A biaxial molecular magnet of spin 7/2 in a field along its hard axis: bounds from sums of squares

A giant spin has the anisotropy D S_z² + E′(S_x² − S_y²), with D = 1 and E′ = −0.3, so that x is its easy axis and z its hard one. The Zeeman field is (0, 0, 4). On the 8 states of S = 7/2, with [S_x, S_y] = iS_z,
H = −0.3 S_x² + 0.3 S_y² + S_z² − 4 S_z.
Bound the lowest eigenvalue E.

Bounds are rounded outwards (lower ones down, upper ones up). Gaps and percentages come from the printed numbers, unless stated otherwise.

A coherent state along the unit vector n has ⟨S_x²⟩ = 10.5 n_x² + 1.75, so ⟨H⟩ = −3.15 n_x² + 3.15 n_y² + 10.5 n_z² − 14 n_z + 1.75. At n = (√0.7399, 0, 0.51), E ≤ −4.989. At the unrounded minimum the curvatures of ⟨H⟩/S are 3.600 and 5.749, so harmonic fluctuations would lower its −4.9897 by (√5.749 − √3.600)²/4, to −5.0523 (uncertified). With m the projection on the unrounded best n, the states m = 5/2 and 3/2 lie 4.67 and 8.47 above m = 7/2, and |⟨7/2|H|3/2⟩| ≈ 0.821. Mixing m ≥ 3/2 gives E ≤ −5.0767 and m ≥ −1/2 gives E ≤ −5.0972.

Berezin–Lieb. H is an integral over coherent-state projectors, which resolve the identity, of a function found by S_x → 4.5 n_x and S_x² → 4.5·5 n_x² − 2.25. So E is at least that function's minimum on the sphere. The function is −6.75 n_x² + 6.75 n_y² + 22.5 n_z² − 18 n_z − 2.25. Adding 6.75 (n² − 1) and completing squares, E ≥ −2.25 − 6.75 − 9²/29.25 ≥ −11.770.

Real squares. Adding 0.3 times the Casimir S_x² + S_y² + S_z² = 15.75 gives H + 4.725 = 0.6 S_y² + 1.3 S_z² − 4 S_z. Completing each square, E ≥ −4.725 − 2²/1.3 ≥ −7.802. Equality would need the sharp values S_y = 0 and S_z ≈ 1.54, against ΔS_x ΔS_y ≥ |⟨S_z⟩|/2 ≈ 0.77.

Complex squares are positive too, and bring in the commutators:
A = 0.002 S_x + 0.034 iS_y, A†A = 0.000004 S_x² + 0.001156 S_y² − 0.000068 S_z,
B = 1.302 S_z − 1.983, B†B = 1.695204 S_z² − 5.163732 S_z + 3.932289.
With 0.302 times the Casimir,
H + 4.7565 = 0.002 S_x² + 0.602 S_y² + 1.302 S_z² − 4 S_z = A†A/0.002 + B†B/1.302 + r S_y² − 1.983²/1.302,
where r = 0.602 − 0.034²/0.002 ≈ 0.024 > 0. So E ≥ −4.7565 − 1.983²/1.302 ≥ −7.777.

Diagonalization gives E ≤ −5.117469, which is about 0.128 below the best coherent state's −4.9897. Gaps are shares of that 0.128. The ground state's unrounded moments give ⟨A†A/0.002⟩ ≈ 1.2, ⟨B†B/1.302⟩ ≈ 1.4 and ⟨r S_y²⟩ ≈ 0.053. The harmonic estimate is too high by 51%. The best sums of squares of polynomials of degree d in the spin give these bounds, beside the (uncertified) moments of their dual solutions. Each row has its own certificate, which isn't printed, so d = 1 can beat the rounded squares above.
d | operators | E ≥ | gap | ⟨S_x²⟩ | ⟨S_y²⟩ | ⟨S_z²⟩ | ⟨S_z⟩ | time
1 | 4 | −7.775623 | 2077% | 13.39 | 0.04 | 2.32 | 1.52 | 20 ms
2 | 9 | −5.164316 | 37% | 9.28 | 2.60 | 3.87 | 1.76 | 70 ms
3 | 16 | −5.117485 | 0.013% | 9.22 | 2.19 | 4.33 | 1.84 | 0.2 s
4 | 25 | −5.117470 | 0.00078% | 9.22 | 2.19 | 4.33 | 1.84 | 0.3 s
exact | – | −5.117470 | – | 9.22 | 2.19 | 4.33 | 1.84 | –

For other spins, with the linear terms multiplied by S/3.5, the energy, that scale and each method's gap are below. The row S = 7/2 uses the figures above, and the others unrounded ones.
S | E ≤ | scale | Berezin–Lieb | real squares | d = 1 | d = 2
7/2 | −5.117 | 0.128 | 5197% | 2097% | 2077% | 37%
7 | −23.616 | 0.212 | 5821% | 2585% | 2570% | 6.1%
14 | −101.182 | 0.428 | 5534% | 2579% | 2571% | 1.9%